A sum of squares for a compass model in a field on an open chain of four sites

Each site has a spin ½ with Pauli matrices X, Y, Z, and a string is a product of these. Enclose the lowest eigenvalue E₀ of
  (a) H = −3X₁X₂ − Z₂Z₃ − 3X₃X₄ − X₁ − X₂ − X₃ − X₄
  (b) H = 2X₁X₂ + 2Z₂Z₃ + 2X₃X₄ − X₁ − X₂ − X₃ − X₄ − 2Z₁ − 2Z₂ − 2Z₃ − 2Z₄
  (c) H = 3Z₁Z₂ + 3X₂X₃ + 3Z₃Z₄ − Z₁ − 2Z₂ − 2Z₃ − Z₄
  (d) H = −3X₁X₂ − 3Z₂Z₃ − 3X₃X₄ − 2Z₁ − 2Z₂ − 2Z₃ − 2Z₄

Bounds are rounded outwards (lower ones down, upper ones up). Unless stated otherwise, percentages come from the rounded numbers as printed.

(a) Giving each term its own lowest eigenvalue, E₀ ≥ −11. The aim is to write the energy as a constant plus squares A†A, whose means cannot be negative. H is unchanged by the site permutation (1 4)(2 3). Average the ground state over the group that this generates, and write ≃ between operators that then have equal means. Then H ≃ −6X₁X₂ − Z₂Z₃ − 2X₁ − 2X₂. In A†A, two strings with real coefficients leave a cross term only if they commute, and a relative factor i reverses that. Take
  A₁ = 8 − 6X₁X₂ − Z₂Z₃ − 2X₃
    A₁² = 105 − 96X₁X₂ − 16Z₂Z₃ − 32X₃ + 24X₁X₂X₃ ≃ 105 − 96X₁X₂ − 16Z₂Z₃ − 32X₂ + 24X₁X₂X₃
Let W = A₁², and compare it with the energy term by term:
operator | coefficient in W | in 16H
X₁X₂ | −96 | −96
Z₂Z₃ | −16 | −16
X₁ | 0 | −32
X₂ | −32 | −32
X₁X₂X₃ | 24 | 0
1 | 105 | 0
So 16H ≃ W − 105 − 32X₁ − 24X₁X₂X₃. As ⟨W⟩ ≥ 0 and no string's mean exceeds 1 in size, E₀ ≥ (−105 − 32 − 24)/16 = −161/16 = −10.0625.

For an upper bound, take the state with X₁ = X₂ = X₃ = X₄ = 1. Only products of the fixed strings have nonzero means, so ⟨X₁X₂⟩ = ⟨X₃X₄⟩ = 1, ⟨Z₂Z₃⟩ = 0. This gives ⟨H⟩ = −3 − 3 − 1 − 1 − 1 − 1 = −10.

Hence −10.0625 ≤ E₀ ≤ −10, a gap of 0.63% of the trial energy's depth below the spectrum's mean (at 0). Numerically (uncertified) E₀ ≈ −10.0623, so the upper bound has over 99% of the slack.

(b) Term by term, E₀ ≥ −18. Average as before. Then H ≃ 4X₁X₂ + 2Z₂Z₃ − 2X₁ − 2X₂ − 4Z₁ − 4Z₂. Take
  A₁ = 2 + 2X₃X₄ − X₄ − 2Z₄
    A₁² = 13 + 8X₃X₄ − 4X₄ − 8Z₄ − 4X₃ ≃ 13 + 8X₁X₂ − 4X₁ − 8Z₁ − 4X₂
  A₂ = 1 + Z₂Z₃ − Z₂ − Z₃
    A₂² = 4 + 4Z₂Z₃ − 4Z₂ − 4Z₃ ≃ 4 + 4Z₂Z₃ − 8Z₂
Let W = A₁² + A₂²:
operator | in W | in 2H
X₁X₂ | 8 | 8
Z₂Z₃ | 4 | 4
X₁ | −4 | −4
X₂ | −4 | −4
Z₁ | −8 | −8
Z₂ | −8 | −8
1 | 13 + 4 = 17 | 0
So 2H ≃ W − 17. As ⟨W⟩ ≥ 0, E₀ ≥ −17/2 = −8.5.

For an upper bound, take these blocks side by side (unnormalized, with Z = 1 on ↑):
  3|↑↑⟩ + |↑↓⟩ − |↓↓⟩ on sites 1 and 2, with ⟨X₁⟩ = −2/11, ⟨Z₁⟩ = 9/11, ⟨X₂⟩ = 6/11, ⟨Z₂⟩ = 7/11, ⟨X₁X₂⟩ = −6/11
  4|↑↑⟩ + |↓↑⟩ − |↓↓⟩ on sites 3 and 4, with ⟨X₃⟩ = 4/9, ⟨Z₃⟩ = 7/9, ⟨X₄⟩ = −1/9, ⟨Z₄⟩ = 8/9, ⟨X₃X₄⟩ = −4/9
A term's mean is the product of its parts' means in the blocks. This gives ⟨H⟩ = 2·(−6/11) + 2·(7/11)·(7/9) + 2·(−4/9) + 2/11 − 6/11 − 4/9 + 1/9 − 2·(9/11) − 2·(7/11) − 2·(7/9) − 2·(8/9) = −785/99 ≤ −7.9292.

Hence −8.5 ≤ E₀ ≤ −7.9292, a gap of 7.2% of the trial energy's depth below the spectrum's mean (at 0). Numerically E₀ ≈ −8.0860, so the lower bound has 73% of the slack. Of the unrounded lower bound's slack in the ground state, in shares rounded to add up, the squares in turn hold 76%, 24%.

(c) Term by term, E₀ ≥ −15. Average as before. Then H ≃ 6Z₁Z₂ + 3X₂X₃ − 2Z₁ − 4Z₂. Take
  A₁ = 10 + 3X₂X₃ + 6Z₃Z₄ − 4Z₃
    A₁² = 161 + 60X₂X₃ + 120Z₃Z₄ − 80Z₃ − 48Z₄ ≃ 161 + 60X₂X₃ + 120Z₁Z₂ − 80Z₂ − 48Z₁
Let W = A₁²:
operator | in W | in 20H
Z₁Z₂ | 120 | 120
X₂X₃ | 60 | 60
Z₁ | −48 | −40
Z₂ | −80 | −80
1 | 161 | 0
So 20H ≃ W − 161 + 8Z₁. Thus E₀ ≥ (−161 − 8)/20 = −8.45.

For an upper bound, take these blocks side by side:
  7|↓↑↑⟩ − |↓↓↓⟩ on sites 1, 2 and 3, with ⟨Z₁⟩ = −1, ⟨Z₂⟩ = ⟨Z₃⟩ = 24/25, ⟨Z₁Z₂⟩ = −24/25, ⟨X₂X₃⟩ = −7/25
  |↓⟩ on site 4, with ⟨Z₄⟩ = −1
This gives ⟨H⟩ = 3·(−24/25) + 3·(−7/25) + 3·(24/25)·(−1) + 1 − 2·(24/25) − 2·(24/25) + 1 = −8.44.

Hence −8.45 ≤ E₀ ≤ −8.44, a gap of 0.12% of the trial energy's depth below the spectrum's mean (at 0). Numerically E₀ ≈ −8.4403, so the lower bound has 97% of the slack.

(d) Term by term, E₀ ≥ −17. Average as before. Then H ≃ −6X₁X₂ − 3Z₂Z₃ − 4Z₁ − 4Z₂. Take
  A₁ = 2Z₂Z₃ − 2Z₁ + iX₃Y₄ − 2iZ₂Y₃X₄
    A₁†A₁ = 13 − 8Z₁Z₂Z₃ − 4Z₂Y₃Y₄ − 8X₃X₄ − 4Z₂Z₃Z₄ ≃ 13 − 12Z₁Z₂Z₃ − 4Y₁Y₂Z₃ − 8X₁X₂
  A₂ = 8 − 2Z₂Z₃ − 4X₃X₄ − 3Z₃ − 3Z₄ + iY₁X₂
    A₂†A₂ = 103 − 32Z₂Z₃ − 64X₃X₄ − 48Z₃ − 48Z₄ + 12Z₂ + 12Z₂Z₃Z₄ + 4Y₁Y₂Z₃ + 18Z₃Z₄ ≃ 103 − 32Z₂Z₃ − 64X₁X₂ − 36Z₂ − 48Z₁ + 12Z₁Z₂Z₃ + 4Y₁Y₂Z₃ + 18Z₁Z₂
Let W = A₁†A₁ + A₂†A₂:
operator | in W | in 12H
X₁X₂ | −8 − 64 = −72 | −72
Z₂Z₃ | −32 | −36
Z₁ | −48 | −48
Z₂ | −36 | −48
Z₁Z₂Z₃ | −12 + 12 = 0 | 0
Y₁Y₂Z₃ | −4 + 4 = 0 | 0
Z₁Z₂ | 18 | 0
1 | 13 + 103 = 116 | 0
So 12H ≃ W − 116 − 4Z₂Z₃ − 12Z₂ − 18Z₁Z₂. Thus E₀ ≥ (−116 − 4 − 12 − 18)/12 = −25/2 = −12.5.

For an upper bound, take these blocks side by side:
  5|↑↑⟩ + |↓↓⟩ on sites 1 and 2, with ⟨Z₁⟩ = ⟨Z₂⟩ = 12/13, ⟨X₁X₂⟩ = 5/13
  5|↑↑⟩ + |↓↓⟩ on sites 3 and 4, with ⟨Z₃⟩ = ⟨Z₄⟩ = 12/13, ⟨X₃X₄⟩ = 5/13
This gives ⟨H⟩ = −3·(5/13) − 3·(12/13)·(12/13) − 3·(5/13) − 2·(12/13) − 2·(12/13) − 2·(12/13) − 2·(12/13) = −2070/169 ≤ −12.2485.

Hence −12.5 ≤ E₀ ≤ −12.2485, a gap of 2.1% of the trial energy's depth below the spectrum's mean (at 0). Numerically E₀ ≈ −12.2656, so the lower bound has 93% of the slack. The squares hold 8%, 30%, and the leftover terms 62%.